Building a superpotential for a power-law potential in four dimensions, one function at a time

In the continuum in four dimensions, H = −∇² + V(r) (ħ = 1, mass ½), with V(r) = r^(5/2). Bound the lowest level E with ℓ = 0 and with ℓ = 2 by factorizing H. Errors are relative to the kinetic energy.

Bounds are rounded outwards (lower ones down, upper ones up). Errors come from the printed numbers, unless stated otherwise.

For ℓ = 0 and any φ(r), let A = d/dr − 3/(2r) + φ. On reduced radial functions H = A†A + L, where L = V + φ′ + 3φ/r − φ², so E ≥ inf L (Barta), as A†A ≥ 0. If the solution of Au = 0 has a finite norm and energy, it gives the upper bound ⟨L⟩. Maximizing inf L is a convex problem. Of 34 candidate terms, each step adds the one that does best and can be rounded and proved in interval arithmetic, with near ties going to the shorter formula. A few of the others, picked by rank, are compared with it, using unrounded and uncertified optima. The tables give each step's bounds, L at a few radii, and the time to round and prove the lower bound. Errors are measured from the middle of the node count's interval.

1. Alone, r leaves an error of 5.5%. Using r/√(25 + r²) instead would make it 1.6 times as large, and using r/(25 + r²) instead would make it 2.1 times as large. With φ = 1.2r, L = 4.8 − 1.44r² + r^(5/2) ≥ 4.29, tightest at r ≈ 1.3. Here u = r^(3/2) exp(−0.6r²).
2. Adding r/√(4 + r²) removes 97% of the error. That gain would be 98% as large with r/(4 + r²), under 1% with √(1 + r) and under 1% with a constant. With φ = 1.65r − 1.052r/√(4 + r²), L = 6.6 − 2.7225r² + r^(5/2) − 4.208/√(4 + r²) + 3.4716r²/√(4 + r²) − 1.106704r²/(4 + r²) + 1.052r²/(4 + r²)^(3/2) ≥ 4.4208, tightest at r ≈ 0.96 and 2.0. Here u = r^(3/2) exp(1.052√(4 + r²) − 0.825r²).
3. Adding r e^(−0.2r) removes 53% of the error. That gain would be 73% as large with r e^(−0.25r²), under 1% with √(1 + r) and under 1% with a constant. With φ = 1.668r − 0.77r/√(4 + r²) − 0.1772r e^(−0.2r), L = 6.672 − 2.782224r² + r^(5/2) − 0.7088e^(−0.2r) + 0.03544r e^(−0.2r) + 0.5911392r²e^(−0.2r) − 3.08/√(4 + r²) + 2.56872r²/√(4 + r²) − 0.03139984r²e^(−0.4r) − 0.272888r²e^(−0.2r)/√(4 + r²) − 0.5929r²/(4 + r²) + 0.77r²/(4 + r²)^(3/2) ≥ 4.423, tightest at r ≈ 0, 0.93 and 1.8.
4. Adding r^(5/4) removes 78% of the error. That gain would be 64% as large with r e^(−0.25r²). With φ = 2.4r + 0.14r/√(4 + r²) − 1.1743r e^(−0.2r) − 0.32247r^(5/4), φ′ = 2.4 + 0.56/(4 + r²)^(3/2) + 0.23486(r − 5)e^(−0.2r) − 0.4030875r^(1/4) and L ≥ 4.4245, tightest at r ≈ 0.77 and 1.6.
5. Adding r/(0.04 + r²) removes 88% of the error. That gain would be 94% as large with r e^(−5r). With φ = 2.415r + 0.09r/√(4 + r²) − 1.1506r e^(−0.2r) − 0.333294r^(5/4) − 0.001523r/(0.04 + r²), φ′ = 2.415 + 0.36/(4 + r²)^(3/2) + 0.23012(r − 5)e^(−0.2r) − 0.4166175r^(1/4) + 0.038075(1 + 5r)(5r − 1)/(1 + 25r²)² and L ≥ 4.424875, tightest at r ≈ 0.69, 1.4 and 2.1.

A validated node count gives 4.42492654 < E < 4.42492655, with a kinetic energy near 2.46.
step | lower | error | upper | error | L(0.3) | L(0.76) | L(1.2) | L(1.7) | L(2) | time
1 | 4.29 | 5.5% | 4.4298 | 0.20% | 4.72 | 4.47 | 4.30 | 4.41 | 4.70 | 6 ms
2 | 4.4208 | 0.17% | 4.4249311 | 0.00019% | 4.4651 | 4.4239 | 4.4227 | 4.4231 | 4.4213 | 30 ms
3 | 4.423 | 0.078% | 4.4249309 | 0.00018% | 4.4362 | 4.4239 | 4.4239 | 4.4231 | 4.4257 | 60 ms
4 | 4.4245 | 0.017% | u ∉ L² | – | 4.4393 | 4.42450 | 4.42461 | 4.42452 | 4.42462 | 90 ms
5 | 4.424875 | 0.0021% | u ∉ L² | – | 4.425598 | 4.424886 | 4.424893 | 4.424903 | 4.424886 | 0.2 s

Refitting without one term multiplies the final unrounded error by 190 (r), 3.8 (r/√(4 + r²)), 55 (r e^(−0.2r)), 30 (r^(5/4)) and 8.6 (r/(0.04 + r²)). At step 5 the dual optimum (uncertified), the lowest-energy distribution that these terms can't rule out, puts probabilities 0.0079, 0.3326, 0.5543 and 0.1052 at r ≈ 0.1878, 0.7094, 1.345 and 2.087. Its ⟨r⟩ ≈ 1.20 and ⟨V⟩ ≈ 1.97 compare with the true 1.20 and 1.97.

For ℓ = 2, L = V + φ′ + 7φ/r − φ².

1. Alone, r leaves an error of 2.9%. Using r/√(25 + r²) instead would make it 1.9 times as large, and using r/(25 + r²) instead would make it 2.9 times as large. With φ = 1.3r, L = 10.4 − 1.69r² + r^(5/2) ≥ 9.27, tightest at r ≈ 1.8. Here u = r^(7/2) exp(−0.65r²).
2. Adding r/√(4 + r²) removes 95% of the error. That gain would be 96% as large with r e^(−0.25r²). With φ = 1.624r − 0.876r/√(4 + r²), L = 12.992 − 2.637376r² + r^(5/2) − 7.008/√(4 + r²) + 2.845248r²/√(4 + r²) − 0.767376r²/(4 + r²) + 0.876r²/(4 + r²)^(3/2) ≥ 9.4164, tightest at r ≈ 2.0. Here u = r^(7/2) exp(0.876√(4 + r²) − 0.812r²).
3. Adding r e^(−0.04r²) removes 79% of the error. That gain would be 99% as large with r/√(25 + r²). With φ = 1.71r − 0.65r/√(4 + r²) − 0.19188r e^(−0.04r²), L = 13.68 − 2.9241r² + r^(5/2) − 5.2/√(4 + r²) + 2.223r²/√(4 + r²) − 1.53504e^(−0.04r²) + 0.67158r²e^(−0.04r²) − 0.4225r²/(4 + r²) − 0.249444r²e^(−0.04r²)/√(4 + r²) − 0.0368179344r²e^(−0.08r²) + 0.65r²/(4 + r²)^(3/2) ≥ 9.422, tightest at r ≈ 1.4 and 2.3.

A validated node count gives 9.42347984 < E < 9.42347985, with a kinetic energy near 5.24.
step | lower | error | upper | error | L(0.7) | L(1.3) | L(1.7) | L(2.1) | L(3) | time
1 | 9.27 | 2.9% | 9.4278 | 0.082% | 9.98 | 9.47 | 9.28 | 9.34 | 10.78 | 6 ms
2 | 9.4164 | 0.14% | 9.423536 | 0.0011% | 9.4217 | 9.4208 | 9.4190 | 9.4181 | 9.640 | 40 ms
3 | 9.422 | 0.028% | 9.42348068 | 0.000016% | 9.4481 | 9.4222 | 9.4230 | 9.4226 | 9.4408 | 50 ms

At step 3 the dual optimum (uncertified), the lowest-energy distribution that these terms can't rule out, puts probabilities 0.63 and 0.37 at r ≈ 1.39 and 2.23. Its ⟨r⟩ ≈ 1.70 and ⟨V⟩ ≈ 4.18 compare with the true 1.70 and 4.19.

These factorizations alone put the excitation energy between 4.9970 and 4.9987.